Traces of powers of H for seven Pauli strings on two qubits

Each site has a spin ½ with Pauli matrices X, Y, Z, and a string is a product of these. From symmetries and four moments of the spectrum, bound the lowest eigenvalue E₀ of
  (a) H = −2Z₂ + 2X₁X₂ − 3Z₁X₂ + 2Y₁X₂ + 3Z₁Z₂ + 2Y₁Z₂ + 3X₁Y₂
  (b) H = −2Z₂ − 2X₁X₂ + 2Z₁X₂ + Y₁X₂ − Z₁Z₂ + 3Y₁Z₂ − 2X₁Y₂
  (c) H = 3Z₂ + 2X₁X₂ − 2Z₁X₂ − Y₁X₂ − Z₁Z₂ − 3Y₁Z₂ − 2X₁Y₂

Bounds are rounded outwards (lower ones down, upper ones up). Percentages come from the rounded numbers as printed.

(a) Let τ be the trace divided by 4, which picks out the constant term. Then τ(H) = 0 and τ(H²) = 4 + 4 + 9 + 4 + 9 + 4 + 9 = 43. The commuting pairs give
  2(−2Z₂)(3Z₁Z₂) = −12Z₁
  2(−2Z₂)(2Y₁Z₂) = −8Y₁
  2(2X₁X₂)(3Z₁Z₂) = −12Y₁Y₂
  2(2X₁X₂)(2Y₁Z₂) = 8Z₁Y₂
  2(−3Z₁X₂)(2Y₁Z₂) = 12X₁Y₂
  2(−3Z₁X₂)(3X₁Y₂) = 18Y₁Z₂
  2(2Y₁X₂)(3Z₁Z₂) = 12X₁Y₂
  2(2Y₁X₂)(3X₁Y₂) = 12Z₁Z₂
  2(3Z₁Z₂)(3X₁Y₂) = 18Y₁X₂
  2(2Y₁Z₂)(3X₁Y₂) = −12Z₁X₂
so H² = 43 + 24X₁Y₂ + 8Z₁Y₂ − 12Y₁Y₂ − 12Z₁ − 8Y₁ + 18Y₁Z₂ + 12Z₁Z₂ + 18Y₁X₂ − 12Z₁X₂. Pairing equal strings, τ(H³) = −3·(−12) + 2·18 + 3·12 + 2·18 + 3·24 = 216 and τ(H⁴) = 43² + 24² + 8² + 12² + 12² + 8² + 18² + 12² + 18² + 12² = 3777.

By Samuelson's inequality, a value taken by a fraction w of a list is within √(variance·(1/w − 1)) of its mean. With w = 1/4, E₀ ≥ −√(43·3) = −√129 ≥ −11.3579.

The same inequality holds for the spectrum of (H − 4)². For (H − a)², the mean is τ(H²) + a² and the variance is τ(H⁴) − τ(H²)² − 4aτ(H³) + 4a²τ(H²). Here the mean is 43 + 16 = 59 and the variance is 3777 − 1849 − 3456 + 2752 = 1224. So (E₀ − 4)² ≤ 59 + √(1224·3) = 59 + 6√102, and E₀ ≥ −6.9361.

The best mixed state proportional to (H − b)² has as its energy the lower root of τ(H²)x² − τ(H³)x − τ(H²)². From 43x² − 216x − 1849 = 0, E₀ ≤ −4.5103. To do better, take the state (unnormalized, with Z = 1 on ↑):
  |↑↑⟩ + 3|↑↓⟩ − 7|↓↑⟩ + 2|↓↓⟩ on sites 1 and 2, with ⟨Z₂⟩ = 37/63, ⟨X₁X₂⟩ = −38/63, ⟨X₁Y₂⟩ = ⟨Y₁X₂⟩ = ⟨Y₁Z₂⟩ = 0, ⟨Z₁X₂⟩ = 34/63, ⟨Z₁Z₂⟩ = −53/63
This gives ⟨H⟩ = −2·(37/63) + 2·(−38/63) − 3·(34/63) + 3·(−53/63) = −137/21 ≤ −6.5238.

Hence −6.9361 ≤ E₀ ≤ −6.5238, a gap of 6.3% of the trial energy's depth below the spectrum's mean (at 0). Numerically (uncertified) E₀ ≈ −6.6846, so the lower bound has 61% of the slack.

(b) Here τ(H²) = 4 + 4 + 4 + 1 + 1 + 9 + 4 = 27. The commuting pairs give
  2(−2Z₂)(−Z₁Z₂) = 4Z₁
  2(−2Z₂)(3Y₁Z₂) = −12Y₁
  2(−2X₁X₂)(−Z₁Z₂) = −4Y₁Y₂
  2(−2X₁X₂)(3Y₁Z₂) = −12Z₁Y₂
  2(2Z₁X₂)(3Y₁Z₂) = −12X₁Y₂
  2(2Z₁X₂)(−2X₁Y₂) = 8Y₁Z₂
  2(Y₁X₂)(−Z₁Z₂) = −2X₁Y₂
  2(Y₁X₂)(−2X₁Y₂) = −4Z₁Z₂
  2(−Z₁Z₂)(−2X₁Y₂) = 4Y₁X₂
  2(3Y₁Z₂)(−2X₁Y₂) = 12Z₁X₂
so H² = 27 − 14X₁Y₂ − 12Z₁Y₂ − 4Y₁Y₂ + 4Z₁ − 12Y₁ + 8Y₁Z₂ − 4Z₁Z₂ + 4Y₁X₂ + 12Z₁X₂. Pairing equal strings, τ(H³) = 2·12 + 4 + 4 + 3·8 − 2·(−14) = 84 and τ(H⁴) = 27² + 14² + 12² + 4² + 4² + 12² + 8² + 4² + 4² + 12² = 1485.

With w = 1/4, E₀ ≥ −√(27·3) = −9.

The same inequality holds for the spectrum of (H − 7/2)². Here the mean is 27 + 49/4 = 157/4 and the variance is 1485 − 729 − 1176 + 1323 = 903. So (E₀ − 7/2)² ≤ 157/4 + √(903·3) = 157/4 + 3√301, and E₀ ≥ −6.0551.

From 27x² − 84x − 729 = 0, E₀ ≤ −3.8684. To do better, take the state:
  7|↑↑⟩ − 2i|↑↓⟩ − 5i|↓↑⟩ + (3 − i)|↓↓⟩ on sites 1 and 2, with ⟨Z₂⟩ = 15/22, ⟨X₁X₂⟩ = 31/44, ⟨X₁Y₂⟩ = ⟨Y₁X₂⟩ = −7/44, ⟨Y₁Z₂⟩ = −41/44, ⟨Z₁X₂⟩ = −5/44, ⟨Z₁Z₂⟩ = 15/44
This gives ⟨H⟩ = −2·(15/22) − 2·(31/44) + 2·(−5/44) − 7/44 − 15/44 + 3·(−41/44) − 2·(−7/44) = −263/44 ≤ −5.9772.

Hence −6.0551 ≤ E₀ ≤ −5.9772, a gap of 1.3% of the trial energy's depth below the spectrum's mean (at 0). Numerically E₀ ≈ −6.0091, so the lower bound has 59% of the slack.

(c) Here τ(H²) = 9 + 4 + 4 + 1 + 1 + 9 + 4 = 32. The commuting pairs give
  2(3Z₂)(−Z₁Z₂) = −6Z₁
  2(3Z₂)(−3Y₁Z₂) = −18Y₁
  2(2X₁X₂)(−Z₁Z₂) = 4Y₁Y₂
  2(2X₁X₂)(−3Y₁Z₂) = −12Z₁Y₂
  2(−2Z₁X₂)(−3Y₁Z₂) = −12X₁Y₂
  2(−2Z₁X₂)(−2X₁Y₂) = −8Y₁Z₂
  2(−Y₁X₂)(−Z₁Z₂) = 2X₁Y₂
  2(−Y₁X₂)(−2X₁Y₂) = 4Z₁Z₂
  2(−Z₁Z₂)(−2X₁Y₂) = 4Y₁X₂
  2(−3Y₁Z₂)(−2X₁Y₂) = −12Z₁X₂
so H² = 32 − 10X₁Y₂ − 12Z₁Y₂ + 4Y₁Y₂ − 6Z₁ − 18Y₁ − 8Y₁Z₂ + 4Z₁Z₂ + 4Y₁X₂ − 12Z₁X₂. Pairing equal strings, τ(H³) = −2·(−12) − 4 − 4 − 3·(−8) − 2·(−10) = 60 and τ(H⁴) = 32² + 10² + 12² + 4² + 6² + 18² + 8² + 4² + 4² + 12² = 1884.

With w = 1/4, E₀ ≥ −√(32·3) = −4√6 ≥ −9.7980.

The same inequality holds for the spectrum of (H − 7/2)². Here the mean is 32 + 49/4 = 177/4 and the variance is 1884 − 1024 − 840 + 1568 = 1588. So (E₀ − 7/2)² ≤ 177/4 + √(1588·3) = 177/4 + 2√1191, and E₀ ≥ −7.143.

From 32x² − 60x − 1024 = 0, E₀ ≤ −4.7965. To do better, take the state:
  (2 + i)|↑↑⟩ − 4i|↑↓⟩ + i|↓↑⟩ − 6|↓↓⟩ on sites 1 and 2, with ⟨Z₂⟩ = −23/29, ⟨X₁X₂⟩ = −16/29, ⟨X₁Y₂⟩ = ⟨Y₁X₂⟩ = 6/29, ⟨Y₁Z₂⟩ = 26/29, ⟨Z₁X₂⟩ = −4/29, ⟨Z₁Z₂⟩ = 12/29
This gives ⟨H⟩ = 3·(−23/29) + 2·(−16/29) − 2·(−4/29) − 6/29 − 12/29 − 3·(26/29) − 2·(6/29) = −201/29 ≤ −6.9310.

Hence −7.143 ≤ E₀ ≤ −6.9310, a gap of 3.1% of the trial energy's depth below the spectrum's mean (at 0). Numerically E₀ ≈ −7.0196, so the lower bound has 58% of the slack.